TE gap above band 6 of a hexagonal photonic crystal of round holes, with plane group p3

Light in the plane of an infinite crystal obeys −∇·(∇H/ε) = (2πν)² H, for the field perpendicular to the plane, where ν is 1 over the vacuum wavelength. The cell is spanned by two unit vectors 120° apart. With centres in fractional coordinates, ε = 1 in discs of radius 0.18 centred at (0.1, 3/4), (1/4, 0.35) and (0.65, 0.9); and ε = 12 elsewhere. Bound max ν₆(k) and min ν₇(k) over the Brillouin zone.

Bounds, including that on |k|, are rounded outwards (lower ones down, upper ones up). So are the percentages that bound gap/midgap, which come from the printed bounds on ν.

Wave vectors are listed in the reciprocal basis, so exp(2πi G·r) is periodic for integers G = (h, j), and |G|² = (4/3)[h² + hj + j²]. The discs fill f = 3×π×0.18²/(√3/2) ≈ 0.3526 of the cell. So 1/ε has mean 0.4066 and Fourier coefficients (11/12) × f F S, where F = 2J₁(x)/x at x = 2π|G| × radius, and S is the mean of exp(−2πi G·r) over the centres. These are the first few, with each entry calculated from unrounded values:

G | G² | x | F | S | coefficient
(1, 0) | 4/3 | 1.31 | 0.801 | 0.074 − 0.260i | 0.0191 − 0.0672i
(1, 1) | 4 | 2.26 | 0.483 | −0.391 + 0.569i | −0.0610 + 0.0888i
(2, 0) | 16/3 | 2.61 | 0.358 | −0.333 − 0.634i | −0.0386 − 0.0734i
(1, 2) | 28/3 | 3.46 | 0.090 | −0.270 + 0.196i | −0.0079 + 0.0057i
(2, 1) | 28/3 | 3.46 | 0.090 | 0.616 + 0.056i | 0.0180 + 0.0016i
(3, 0) | 12 | 3.92 | −0.017 | 0.214 + 0.119i | −0.0012 − 0.0007i
(2, 2) | 16 | 4.52 | −0.105 | 0.270 − 0.196i | −0.0091 + 0.0066i

Write [g] for a function's matrix in the kept plane waves. Ritz's method, with [1/ε], gives upper bounds. By Cauchy–Schwarz, multiplication by a positive g is at least the operator that is [1/g]⁻¹ on those waves and 0 on the rest. Apply that to g = 1/ε − 1/c, with a constant c > 12. The omitted waves then decouple and see ε = c. So replacing [1/ε] by 1/c + [1/g]⁻¹ gives lower bounds, so long as each omitted wave has |k + G|² ≥ cν².

Symmetry and time reversal leave 1/6 of the zone, a triangle with corners Γ = (0, 0), K′ = (2/3, −1/3) and K = (1/3, 1/3). There |k| ≤ 0.667, so c = (least omitted |G| − 0.667)²/0.69², rounded down, serves up to ν = 0.69. The usual inverse rule, [ε]⁻¹, is the limit c → ∞, which has no such guarantee. Where a coarse search puts the edges:

waves | next G² | c | ν₆ at M = (1/2, 0) | ν₇ at Γ | ν₇ by the inverse rule | time
19 | 28/3 | 11.9 | ≤ 0.782, no lower bound | ≤ 0.901, no lower bound | 0.614 | 4 ms
61 | 76/3 | 40 | [0.536, 0.603] | [0.597, 0.745] | 0.615 | 16 ms
199 | 76 | 136 | [0.544, 0.573] | [0.616, 0.686] | 0.618 | 0.2 s
595 | 676/3 | 432 | [0.546, 0.562] | [0.621, 0.659] | 0.621 | 2.4 s

With 595 waves, the symmetry points and corners have:

k | vacuum ν² | ν₆ | ν₇
Γ | 0, 4/3 (×6) | [0.486, 0.503] | [0.621, 0.659]
M = (1/2, 0) | 1/3 (×2), 1 (×2), 7/3 (×4) | [0.546, 0.562] | [0.627, 0.649]
K′ | 4/9 (×3), 16/9 (×3), 28/9 (×6) | [0.533, 0.550] | [0.651, 0.670]

The quadratic form is convex in k. So on a triangle, the top Ritz value in the centre's six lowest states is greatest at a corner, and bounds ν₆ from above. Five triangles give ν₆ ≤ 0.590:

corners | its ν there
Γ, (1/3, −1/6), (1/6, 1/6) | 0.507, 0.554, 0.554
(1/6, 1/6), (1/3, −1/6), (1/3, 1/12) | 0.550, 0.553, 0.562
(1/6, 1/6), (1/3, 1/12), K | 0.559, 0.560, 0.572
(1/3, −1/6), (1/2, 0), K | 0.564, 0.567, 0.590
(1/3, −1/6), K′, (1/2, 0) | 0.567, 0.566, 0.577

For ν₇, take the lower-bound form, replace it by its tangent in k at the centre, and add a large penalty, of rank six, on its own six lowest states there. The least eigenvalue is then at most ν₇², and concave in k, so it's least at a corner. Five triangles give ν₇ ≥ 0.607:

corners | its ν there
Γ, (1/6, −1/12), (1/6, 1/6) | 0.612, 0.624, 0.632
(1/6, −1/12), (1/3, −1/6), (1/6, 1/6) | 0.624, 0.639, 0.629
(1/6, 1/6), (1/3, −1/6), K | 0.641, 0.614, 0.607
(1/3, −1/6), (1/2, 0), K | 0.614, 0.623, 0.617
(1/3, −1/6), K′, (1/2, 0) | 0.625, 0.640, 0.611

Now bisect the worst cell repeatedly, each half keeping its parent's bound if that is better.

triangles | max ν₆ ≤ | min ν₇ ≥ | gap/midgap ≥ | time
1 + 1 | 0.633 | 0.562 | not proved | 1.8 s
5 + 5 | 0.590 | 0.607 | 2.8% | 9.3 s
20 + 20 | 0.565 | 0.620 | 9.2% | 36 s
80 + 20 | 0.562 | 0.620 | 9.8% | 62 s

So 0.562 < ν < 0.620 has no TE mode. Conversely ν₆ ≥ 0.546 at M = (1/2, 0) and ν₇ ≤ 0.649 there too, which encloses both edges and limits the ratio to 17.3%. Before rounding, the cutoff's uncertainty in those two levels makes up 84% of the enclosures' combined width. The Ritz states of ν₆ at M = (1/2, 0) and ν₇ at Γ hold 92% and 70% of their electric energy where ε = 12.

With 301 waves and other sizes:

radius | max ν₆ | min ν₇
0.15 | [0.504, 0.520] | [0.512, 0.554]
0.17 | [0.529, 0.550] | [0.578, 0.629]
0.19 | [0.562, 0.587] | [0.650, 0.683]
0.21 | [0.603, 0.636] | [0.701, 0.738]